The order of the levels of the Haken exciton potential

In the continuum in three dimensions, H = −½∇² + V(r) in atomic units, with V(r) = −(1 + 0.25(e^(−0.5r) + e^(−r)))/r. A level's label starts with its number of radial nodes plus ℓ + 1. In what order do the lowest levels come, and how short a proof does each step have?

Bounds are rounded outwards (lower ones down, upper ones up), and each staircase's heights away from the curve that it bounds, sometimes with an extra margin. Gaps between levels come from the printed numbers.

At a fixed energy ε, w = √r times the radial function obeys w″ = Qw in the variable ln r, with Q = (ℓ + ½)² + 2r²(V − ε). By Sturm's theorem its zeros count the sector's levels below ε, and raising Q can only remove zeros. So a staircase above Q can prove that one level is below ε, and a staircase below Q that the next is above. The table lists consecutive levels from a validated integration, with the running number of states, not counting spin. It then gives the gap to the next level, between the middles of their intervals and relative to the lower one's binding energy, a separating ε, and the fewest steps found for the two staircases, with at most 60 each and round radii.

level | E between | states | gap | ε | steps
1s | −0.8633 and −0.8632 | 1 | 81% | −0.4 | 5 + 4
2s | −0.1604 and −0.1603 | 2 | 9.2% | −0.15 | 55 + 47
2p | −0.1456 and −0.1455 | 5 | 56% | −0.11 | 7 + 6
3s | −0.06467 and −0.06466 | 6 | 6.4% | – | none found
3p | −0.06054 and −0.06053 | 9 | 6.3% | −0.0579 | 47 + 39
3d | −0.05674 and −0.05673 | 14 | 38% | −0.05 | 9 + 9
4s | −0.03492 and −0.03491 | 15 | 4.8% | – | none found
4p | −0.03325 and −0.03324 | 18 | 4.4% | – | none found
4d | −0.03178 and −0.03177 | 23 | – | – | –

Three of these pairs of staircases are written out below. On a step of height ±k², let a be k times its length in ln r. Then y = w′/w becomes k(y + k tanh a)/(k + y tanh a) for +k², and k(y − k tan a)/(k + y tan a) for −k². A finite first step starts w at y = k, and the last step adds a zero if it's entered with y < −k. A wall is an infinitely high step, which starts w at zero or ends the count. Each row gives the radius where a step ends, its height (proved in interval arithmetic), a, the new y and the zeros so far. The proof itself uses unrounded a and y.

For 1s < −0.4, Q = 0.25 − 2r + 0.8r² − 0.5r e^(−0.5r) − 0.5r e^(−r), and a staircase above Q must give at least one zero:
r | height | a | y | zeros
0.23 | 0.26 | – | 0.5099 | 0
0.56 | −0.36 | 0.5339 | 0.1033 | 0
2.05 | −0.98 | 1.285 | −2.407 | 0
3.7 | 3.47 | 1.100 | 26.57 | 1
∞ | wall | – | – | 1

For 2s > −0.4, Q = 0.25 − 2r + 0.8r² − 0.5r e^(−0.5r) − 0.5r e^(−r), and a staircase below Q must give at most one zero:
r | height | a | y | zeros
0.076 | 0.03 | – | 0.1732 | 0
0.255 | −0.42 | 0.7845 | −0.3740 | 0
3.2 | −1.52 | 3.119 | −0.3434 | 1
∞ | 1.65 | – | k ≈ 1.285 | 1

For 2p < −0.11, Q = 2.25 − 2r + 0.22r² − 0.5r e^(−0.5r) − 0.5r e^(−r), and a staircase above Q must give at least one zero:
r | height | a | y | zeros
0.95 | 2.26 | – | 1.503 | 0
1.75 | 0.07 | 0.1616 | 0.8091 | 0
2.7 | −1.09 | 0.4527 | 0.2188 | 0
6 | −1.98 | 1.124 | −2.050 | 0
8.3 | 0.74 | 0.2791 | −5.169 | 0
14 | 17.37 | 2.179 | 5.298 | 1
∞ | wall | – | – | 1

For 3s > −0.11, Q = 0.25 − 2r + 0.22r² − 0.5r e^(−0.5r) − 0.5r e^(−r), and a staircase below Q must give at most two zeros:
r | height | a | y | zeros
0.068 | 0.05 | – | 0.2236 | 0
0.205 | −0.33 | 0.6339 | −0.1545 | 0
0.48 | −1 | 0.8508 | −1.571 | 0
1.9 | −3.27 | 2.488 | −0.1118 | 1
9.9 | −4.57 | 3.529 | −1.005 | 2
∞ | 1.97 | – | k ≈ 1.404 | 2

For 3d < −0.05, Q = 6.25 − 2r + 0.1r² − 0.5r e^(−0.5r) − 0.5r e^(−r), and a staircase above Q must give at least one zero:
r | height | a | y | zeros
2.7 | 6.26 | – | 2.502 | 0
4.3 | 1.14 | 0.4969 | 1.441 | 0
5.7 | −0.78 | 0.2489 | 0.8598 | 0
7.3 | −2.07 | 0.3560 | 0.2658 | 0
12.5 | −3.11 | 0.9485 | −1.812 | 0
15.5 | −0.72 | 0.1825 | −3.249 | 0
19.5 | 5.28 | 0.5275 | −6.759 | 0
29.5 | 34.28 | 2.424 | 7.295 | 1
∞ | wall | – | – | 1

For 4s > −0.05, Q = 0.25 − 2r + 0.1r² − 0.5r e^(−0.5r) − 0.5r e^(−r), and a staircase below Q must give at most three zeros:
r | height | a | y | zeros
0.054 | 0.09 | – | 0.3000 | 0
0.16 | −0.21 | 0.4978 | 0.03761 | 0
0.33 | −0.66 | 0.5881 | −0.4890 | 0
0.62 | −1.35 | 0.7327 | −2.470 | 0
2.05 | −3.93 | 2.371 | −0.2463 | 1
3.1 | −5.39 | 0.9601 | −4.200 | 1
17.5 | −9.79 | 5.415 | −0.1969 | 3
22 | −4.13 | 0.4651 | −1.279 | 3
∞ | 4.64 | – | k ≈ 2.154 | 3